A rank-one comparison for the transverse-field Ising model on a graph of six sites and nine bonds

Each site has a spin ½ with Pauli matrices X, Y, Z, and a string is a product of these. Enclose the lowest eigenvalue E₀ of
  (a) H = Z₁Z₂ + 2Z₂Z₃ + 2Z₂Z₄ + 2Z₃Z₄ + 2Z₃Z₅ + 2Z₃Z₆ + 2Z₄Z₅ + 2Z₄Z₆ + Z₅Z₆ − 4X₁ − 4X₂ − 4X₃ − 3X₄ − 4X₅ − 4X₆
  (b) H = −Z₁Z₂ − 2Z₂Z₃ − 2Z₂Z₄ − 2Z₃Z₄ − Z₃Z₅ − Z₃Z₆ − Z₄Z₅ − Z₄Z₆ − 2Z₅Z₆ − 6X₁ − 5X₂ − 5X₃ − 5X₄ − 6X₅ − 6X₆
  (c) H = Z₁Z₂ + Z₂Z₃ + Z₂Z₄ + Z₃Z₄ + Z₃Z₅ + Z₃Z₆ + Z₄Z₅ + Z₄Z₆ + Z₅Z₆ − 2X₁ − 2X₂ − 2X₃ − 2X₄ − 2X₅ − 2X₆

Bounds, including intermediate ones, are rounded outwards (lower ones down, upper ones up). Percentages come from the rounded numbers as printed.

(a) Write H = T + V, with T the field. Flipping all spins changes neither. In the Z basis and in binary order from all up, with the first spin kept up, V = 16, 6, 6, 0, 0, −2, −2, 0, 0, −2, −2, 0, −8, −2, −2, 8, 6, −4, −4, −10, −2, −4, −4, −2, −2, −4, −4, −2, −2, 4, 4, 14. Adding the two minima gives E₀ ≥ −23 − 10 = −33.

By Perron–Frobenius the ground state is even under that flip, and an even excitation of T's ground state φ reverses at least two X's. In the even sector, T's lowest level is −23 and its next is Δ = 2(3 + 4) = 14 higher, so there T ≥ −9 − 14|φ⟩⟨φ|. With D = V + 15.71, this gives H + 24.71 ≥ D − Δ|φ⟩⟨φ|. As D is positive, the right side is nonnegative just when ⟨φ|D⁻¹|φ⟩ ≤ 1/Δ, and φ weights all configurations equally. Counting equal values of V together, 32⟨φ|D⁻¹|φ⟩ is
  1/5.71 + 1/7.71 + 6/11.71 + 11/13.71 + 5/15.71 + 2/19.71 + 3/21.71 + 1/23.71 + 1/29.71 + 1/31.71 ≤ 2.2849 ≤ 32/14,
which proves E₀ ≥ −24.71.

For an upper bound, start from the state with X₁ = X₂ = X₃ = X₄ = X₅ = X₆ = 1. With c = cos θ and s = sin θ, U = exp(iθG/2) has U†PU = cP + i·sPG if P anticommutes with G. Apply U in turn for
  G = Z₄Y₆, c₁ = 24/25, s₁ = −7/25
  G = Y₂Z₄, c₂ = 24/25, s₂ = −7/25
  G = Y₃Z₅, c₃ = 24/25, s₃ = −7/25
  G = Y₂Z₃, c₄ = 24/25, s₄ = −7/25
Only products of the fixed strings have nonzero means in the starting state, so ⟨Z₁Z₂⟩ = ⟨Z₃Z₄⟩ = ⟨Z₃Z₆⟩ = ⟨Z₄Z₅⟩ = ⟨Z₅Z₆⟩ = 0, ⟨Z₂Z₃⟩ = c₂s₄ = −168/625, ⟨Z₂Z₄⟩ = s₂c₄ = −168/625, ⟨Z₃Z₅⟩ = s₃ = −7/25, ⟨Z₄Z₆⟩ = s₁ = −7/25, ⟨X₁⟩ = 1, ⟨X₂⟩ = c₂c₄ = 576/625, ⟨X₃⟩ = c₃c₄ = 576/625, ⟨X₄⟩ = c₁c₂ = 576/625, ⟨X₅⟩ = c₃ = 24/25, ⟨X₆⟩ = c₁ = 24/25. This gives ⟨H⟩ = 2·(−168/625) + 2·(−168/625) + 2·(−7/25) + 2·(−7/25) − 4 − 4·(576/625) − 4·(576/625) − 3·(576/625) − 4·(24/25) − 4·(24/25) = −24.0128.

Hence −24.71 ≤ E₀ ≤ −24.0128, a gap of 69% of the trial energy's depth below the lowest level of the field alone (at −23). Numerically (uncertified) E₀ ≈ −24.5111, so the upper bound has 71% of the slack.

(b) Now V = −13, −5, −5, −5, −1, 3, 3, −1, −1, 3, 3, −1, 3, 3, 3, −5, −3, 5, 5, 5, 1, 5, 5, 1, 1, 5, 5, 1, −3, −3, −3, −11. Adding the two minima gives E₀ ≥ −33 − 13 = −46.

In the even sector, T's lowest level is −33 and its next is Δ = 2(5 + 5) = 20 higher, so there T ≥ −13 − 20|φ⟩⟨φ|. With D = V + 21.44, this gives H + 34.44 ≥ D − Δ|φ⟩⟨φ|. Then 32⟨φ|D⁻¹|φ⟩ is
  1/8.44 + 1/10.44 + 4/16.44 + 4/18.44 + 4/20.44 + 4/22.44 + 7/24.44 + 7/26.44 ≤ 1.5997 ≤ 32/20,
which proves E₀ ≥ −34.44.

For an upper bound, take these blocks side by side (unnormalized, with Z = 1 on ↑):
  |↑⟩ + |↓⟩ on site 1, with ⟨X₁⟩ = 1, ⟨Z₁⟩ = 0
  3|↑↑↑⟩ + 2|↑↑↓⟩ + 2|↑↓↑⟩ + 2|↑↓↓⟩ + 2|↓↑↑⟩ + 2|↓↑↓⟩ + 2|↓↓↑⟩ + 3|↓↓↓⟩ on sites 2, 3 and 4, with ⟨X₂⟩ = ⟨X₃⟩ = ⟨X₄⟩ = 20/21, ⟨Z₂⟩ = ⟨Z₃⟩ = ⟨Z₄⟩ = 0, ⟨Z₂Z₃⟩ = ⟨Z₂Z₄⟩ = ⟨Z₃Z₄⟩ = 5/21
  5|↑↑⟩ + 4|↑↓⟩ + 4|↓↑⟩ + 5|↓↓⟩ on sites 5 and 6, with ⟨X₅⟩ = ⟨X₆⟩ = 40/41, ⟨Z₅⟩ = ⟨Z₆⟩ = 0, ⟨Z₅Z₆⟩ = 9/41
A term's mean is the product of its parts' means in the blocks. This gives ⟨H⟩ = −2·(5/21) − 2·(5/21) − 2·(5/21) − 2·(9/41) − 6 − 5·(20/21) − 5·(20/21) − 5·(20/21) − 6·(40/41) − 6·(40/41) = −9718/287 ≤ −33.8606.

Hence −34.44 ≤ E₀ ≤ −33.8606, a gap of 67% of the trial energy's depth below the lowest level of the field alone (at −33). Numerically E₀ ≈ −34.2695, so the upper bound has 71% of the slack.

(c) Now V = 9, 3, 3, 1, 1, −1, −1, 1, 1, −1, −1, 1, −3, −1, −1, 5, 3, −3, −3, −5, −1, −3, −3, −1, −1, −3, −3, −1, −1, 1, 1, 7. Adding the two minima gives E₀ ≥ −12 − 5 = −17.

In the even sector, T's lowest level is −12 and its next is Δ = 2(2 + 2) = 8 higher, so there T ≥ −4 − 8|φ⟩⟨φ|. With D = V + 8.88, this gives H + 12.88 ≥ D − Δ|φ⟩⟨φ|. Then 32⟨φ|D⁻¹|φ⟩ is
  1/3.88 + 7/5.88 + 11/7.88 + 7/9.88 + 3/11.88 + 1/13.88 + 1/15.88 + 1/17.88 ≤ 3.9962 ≤ 32/8,
which proves E₀ ≥ −12.88.

For an upper bound, take these blocks side by side:
  3|↑↑↑⟩ + 4|↑↑↓⟩ + 5|↑↓↑⟩ + 4|↑↓↓⟩ + 4|↓↑↑⟩ + 5|↓↑↓⟩ + 4|↓↓↑⟩ + 3|↓↓↓⟩ on sites 1, 2 and 4, with ⟨X₁⟩ = ⟨X₄⟩ = 32/33, ⟨X₂⟩ = 31/33, ⟨Z₂⟩ = ⟨Z₄⟩ = 0, ⟨Z₁Z₂⟩ = ⟨Z₂Z₄⟩ = −8/33
  2|↑↑↑⟩ + 3|↑↑↓⟩ + 3|↑↓↑⟩ + 3|↑↓↓⟩ + 3|↓↑↑⟩ + 3|↓↑↓⟩ + 3|↓↓↑⟩ + 2|↓↓↓⟩ on sites 3, 5 and 6, with ⟨X₃⟩ = ⟨X₅⟩ = ⟨X₆⟩ = 30/31, ⟨Z₃⟩ = ⟨Z₅⟩ = ⟨Z₆⟩ = 0, ⟨Z₃Z₅⟩ = ⟨Z₃Z₆⟩ = ⟨Z₅Z₆⟩ = −5/31
This gives ⟨H⟩ = −8/33 − 8/33 − 5/31 − 5/31 − 5/31 − 2·(32/33) − 2·(31/33) − 2·(30/31) − 2·(32/33) − 2·(30/31) − 2·(30/31) ≤ −12.5327.

Hence −12.88 ≤ E₀ ≤ −12.5327, a gap of 65% of the trial energy's depth below the lowest level of the field alone (at −12). Numerically E₀ ≈ −12.8368, so the upper bound has 88% of the slack.